TM gap above band 3 of a hexagonal photonic crystal of round rods, with plane group p31m

Light in the plane of an infinite crystal obeys −∇²E = (2πν)² εE, for the field perpendicular to the plane, where ν is 1 over the vacuum wavelength. The cell is spanned by two unit vectors 120° apart. With centres in fractional coordinates, ε = 4 in discs of radius 0.06 centred at (1/3, 2/3) and (2/3, 1/3); ε = 4 in discs of radius 0.09 centred at (0, 0.7), (0.3, 0.3) and (0.7, 0); and ε = 1 elsewhere. Bound max ν₃(k) and min ν₄(k) over the Brillouin zone.

Bounds, including that on |k|, are rounded outwards (lower ones down, upper ones up). So are the percentages that bound gap/midgap, which come from the printed bounds on ν.

Wave vectors are listed in the reciprocal basis, so exp(2πi G·r) is periodic for integers G = (h, j), and |G|² = (4/3)[h² + hj + j²]. The discs fill f = 2×π×0.06²/(√3/2) ≈ 0.02612 and 3×π×0.09²/(√3/2) ≈ 0.08815 of the cell. So ε has mean 1.343 and Fourier coefficients 3 × Σ f F S, where F = 2J₁(x)/x at x = 2π|G| × radius, and S is the mean of exp(−2πi G·r) over the centres. These are the first few, with each entry calculated from unrounded values:

G | G² | x | F | S | coefficient
(1, 0) | 4/3 | 0.44, 0.65 | 0.976, 0.948 | −0.5, 0.127 | −0.006
(1, 1) | 4 | 0.75, 1.13 | 0.931, 0.848 | 1, −0.476 + 0.830i | −0.034 + 0.186i
(2, 0) | 16/3 | 0.87, 1.31 | 0.908, 0.801 | −0.5, −0.206 | −0.079
(2, 1) | 28/3 | 1.15, 1.73 | 0.843, 0.671 | −0.5, −0.103 + 0.317i | −0.051 + 0.056i
(3, 0) | 12 | 1.31, 1.96 | 0.801, 0.591 | 1, 0.873 | 0.199
(2, 2) | 16 | 1.51, 2.26 | 0.741, 0.483 | 1, −0.436 − 0.709i | 0.002 − 0.091i
(3, 1) | 52/3 | 1.57, 2.35 | 0.722, 0.450 | −0.5, 0.270 − 0.196i | 0.004 − 0.023i

Write [g] for a function's matrix in the kept plane waves. Ritz's method, with [ε], gives upper bounds. By Cauchy–Schwarz, multiplication by a positive g is at least the operator that is [1/g]⁻¹ on those waves and 0 on the rest. Apply that to g = c − ε, with a constant c > 4. The omitted waves then decouple and see ε = c. So replacing [ε] by c − [1/g]⁻¹ gives lower bounds, so long as each omitted wave has |k + G|² ≥ cν².

Symmetry and time reversal leave 1/12 of the zone, a triangle with corners Γ = (0, 0), M = (1/2, 0) and K = (1/3, 1/3). There |k| ≤ 0.667, so c = (least omitted |G| − 0.667)²/1.12², rounded down, serves up to ν = 1.12. Where a coarse search puts the edges:

waves | next G² | c | ν₃ at Γ | ν₄ at M | time
13 | 16/3 | 2.15 | ≤ 0.882, no lower bound | ≤ 0.923, no lower bound | 5 ms
43 | 52/3 | 9.74 | [0.827, 0.854] | [0.889, 0.914] | 12 ms
121 | 48 | 31.2 | [0.8462, 0.8491] | [0.9068, 0.9094] | 54 ms
349 | 388/3 | 91.3 | [0.84827, 0.84880] | [0.90842, 0.90889] | 0.8 s

With 349 waves, the symmetry points and corners have:

k | vacuum ν² | ν₃ | ν₄
Γ | 0, 4/3 (×6) | [0.848, 0.849] | [0.964, 0.966]
M | 1/3 (×2), 1 (×2) | [0.778, 0.779] | [0.908, 0.909]
K | 4/9 (×3), 16/9 (×3) | [0.567, 0.568] | [1.055, 1.056]

The quadratic form is convex in k. So on a triangle, the top Ritz value in the centre's three lowest states is greatest at a corner, and bounds ν₃ from above. Five triangles give ν₃ ≤ 0.8679:

corners | its ν there
Γ, (1/8, 0), (1/12, 1/12) | 0.8679, 0.8343, 0.8239
(1/12, 1/12), (1/4, 0), (1/6, 1/6) | 0.8228, 0.8224, 0.7446
(1/8, 0), (1/4, 0), (1/12, 1/12) | 0.8347, 0.8089, 0.8211
(1/6, 1/6), M, K | 0.7414, 0.8196, 0.5792
(1/4, 0), M, (1/6, 1/6) | 0.8174, 0.7910, 0.7535

For ν₄, take the lower-bound form, replace it by its tangent in k at the centre, and add a large penalty, of rank three, on its own three lowest states there. The least eigenvalue is then at most ν₄², and concave in k, so it's least at a corner. Five triangles give ν₄ ≥ 0.8822:

corners | its ν there
Γ, (1/4, 0), (1/6, 1/6) | 0.9290, 0.9244, 0.9560
(1/6, 1/6), (1/3, 1/12), K | 0.9679, 0.9286, 1.0420
(1/4, 0), M, (1/6, 1/6) | 0.9227, 0.8822, 0.9601
(1/3, 1/12), (5/12, 1/6), K | 0.9249, 0.9770, 1.0475
(1/3, 1/12), M, (5/12, 1/6) | 0.9353, 0.8874, 0.9688

Now bisect the worst cell repeatedly, each half keeping its parent's bound if that is better.

triangles | max ν₃ ≤ | min ν₄ ≥ | gap/midgap ≥ | time
1 + 1 | 0.9538 | 0.8650 | not proved | 0.3 s
5 + 5 | 0.8679 | 0.8822 | 1.6% | 1.8 s
20 + 20 | 0.8488 | 0.9080 | 6.7% | 7.3 s
20 + 80 | 0.8488 | 0.9084 | 6.7% | 25 s

So 0.8488 < ν < 0.9084 has no TM mode. Conversely ν₃ ≥ 0.84827 at Γ and ν₄ ≤ 0.90889 at M, which encloses both edges and limits the ratio to 6.9%. Before rounding, the cutoff's uncertainty in those two levels makes up nearly all of the enclosures' combined width. Those two Ritz states hold 67% and 30% of their electric energy where ε = 4.

TE modes fill this gap: band 2 runs from below 0.54 at M to above 1.026 at Γ.

With 151 waves and other sizes:

radius | max ν₃ | min ν₄
0.045, 0.075 | [0.904, 0.909] | [0.946, 0.949]
0.055, 0.085 | [0.864, 0.869] | [0.920, 0.924]
0.065, 0.095 | [0.827, 0.832] | [0.891, 0.895]
0.075, 0.105 | [0.794, 0.799] | [0.860, 0.864]

Raising ε anywhere lowers every frequency, so 0.869 < ν < 0.891 stays free of TM modes even if each radius errs independently by up to 0.005.